Consistent marginals for a spin-½ chain with XXZ, ZXX, XZ, ZX and Z terms

Each site n ∈ ℤ has a spin ½, with Pauli matrices Xₙ, Yₙ, Zₙ, and

H = Σₙ [XₙXₙ₊₁Zₙ₊₂ + ZₙXₙ₊₁Xₙ₊₂ − XₙZₙ₊₁ − ZₙXₙ₊₁ − 2 Zₙ].

Bound the ground-state energy per site, e, by requiring a cluster's density matrix to look translation invariant.

Gaps and percentages come from the printed, rounded numbers, unless stated otherwise.

On sites 1…4, sharing each term equally among its copies gives

K = (1/2) (X₁X₂Z₃ + X₂X₃Z₄ + Z₁X₂X₃ + Z₂X₃X₄) − (1/3) (X₁Z₂ + X₂Z₃ + X₃Z₄ + Z₁X₂ + Z₂X₃ + Z₃X₄) − (1/2) (Z₁ + Z₂ + Z₃ + Z₄),

whose translates add up to H. The lowest of the 16 levels of K is −2.9572. So e ≥ −2.958 (bounds are verified and rounded outwards). Averaged over translations, the true state has the same reduced density matrix (marginal) on sites 1, 2, 3 and on 2, 3, 4, and minimizing ⟨K⟩ under that condition raises the bound to −2.776. To see what matters, each row below requires one more operator to have the same mean on all its copies in the cluster. Each was picked for its gain and simplicity, from up to 13 tried at that step.

operator | copies' means in the previous optimal density matrix | e ≥ | part of the full gain so far | lost if only this row is dropped (from unrounded values)
Zₙ | 0.91, 0.65, 0.65, 0.91 | −2.866 | 51% | 48%
Xₙ | 0.40, 0.11, 0.11, 0.40 | −2.807 | 83% | 0.7%
XₙZₙ₊₁ | 0.40, 0.33, 0.31 | −2.793 | 91% | 1%
XₙXₙ₊₁ | −0.29, −0.19, −0.27 | −2.784 | 96% | 4%
ZₙXₙ₊₁ | 0.311, 0.332, 0.335 | −2.782 | 97% | 1%

The multipliers of these conditions add terms that cancel between translates. Rounded, they give the certificate

K′ = 0.5 X₁X₂Z₃ + 0.5 X₂X₃Z₄ + 0.5 Z₁X₂X₃ + 0.5 Z₂X₃X₄ − 0.2 X₁Z₂ − 0.2 X₂Z₃ − 0.6 X₃Z₄ − 0.6 Z₁X₂ − 0.2 Z₂X₃ − 0.2 Z₃X₄ − Z₂ − Z₃ + 0.1 X₁ − 0.1 X₂ − 0.1 X₃ + 0.1 X₄ − 0.1 X₁X₂ + 0.2 X₂X₃ − 0.1 X₃X₄.

The lowest of the 16 levels of K′ is −2.7886. So e ≥ −2.789. The last row's −2.782 uses the multipliers before rounding, and the full −2.776 uses all the conditions, in separate certificates.

Matrix-product states of bond dimension χ give e ≤ −2.7512 (χ = 2), −2.75794 (χ = 4) and −2.75823 (χ = 8 to 32). The best product state found has −2.51289, so the correlation energy is about 0.24534. The table's three lower bounds impose no condition, equal means for the terms of H, and equal marginals. The gap from the third to −2.75823 is given relative to the correlation energy.

cluster | states | no condition | terms of H | marginals | gap | time
1, 2, 3 | 8 | −3.306 | −3.098 | −3.098 | 138% | 0.4 s
1…4 | 16 | −2.958 | −2.788 | −2.776 | 7.2% | 0.02 s
1…5 | 32 | −2.925 | −2.770 | −2.7643 | 2.5% | 0.03 s
1…6 | 64 | −2.880 | −2.7625 | −2.7599 | 0.68% | 0.1 s
1…7 | 128 | −2.857 | −2.7604 | −2.75839 | 0.065% | 2 s

Hence −2.75839 ≤ e ≤ −2.75823. The lower bound comes from the marginals on sites 1…7, by a separate certificate that is not printed. On sites 1…7, operators outside H close 93% of the gap left at −2.7604.

uncertified mean | optimum on 4 spins | on 7 | trial state
XₙXₙ₊₁Zₙ₊₂ | −0.265 | −0.223 | −0.223
ZₙXₙ₊₁Xₙ₊₂ | −0.265 | −0.223 | −0.223
XₙZₙ₊₁ | 0.312 | 0.333 | 0.333
ZₙXₙ₊₁ | 0.312 | 0.333 | 0.333
Zₙ | 0.811 | 0.823 | 0.824
Xₙ | 0.197 | 0.216 | 0.217
XₙXₙ₊₁ | −0.255 | −0.251 | −0.251

The optimum has entropy under 0.01 bits on sites 1…4 but 0.41 on 1, 2, 3, a drop that no translation-invariant state can have. On 1…7 the drop is 0.10 bits.

With coefficient g on O = Zₙ, equal marginals within sites 1…6 and freshly optimized trial states with χ ≤ 16 give:

g | e ≥ | e ≤ | product state | gap | ⟨O⟩ at the optimum | in the trial state
−0.5 | −1.880 | −1.819 | −1.541 | 22% | −0.162 | −0.346
−1 | −2.012 | −1.990 | −1.828 | 14% | 0.605 | 0.690
−2 | −2.7599 | −2.75823 | −2.51289 | 0.68% | 0.821 | 0.824
−3 | −3.61484 | −3.61452 | −3.32265 | 0.11% | 0.882 | 0.883
−4 | −4.515685 | −4.515594 | −4.237971 | 0.033% | 0.916 | 0.916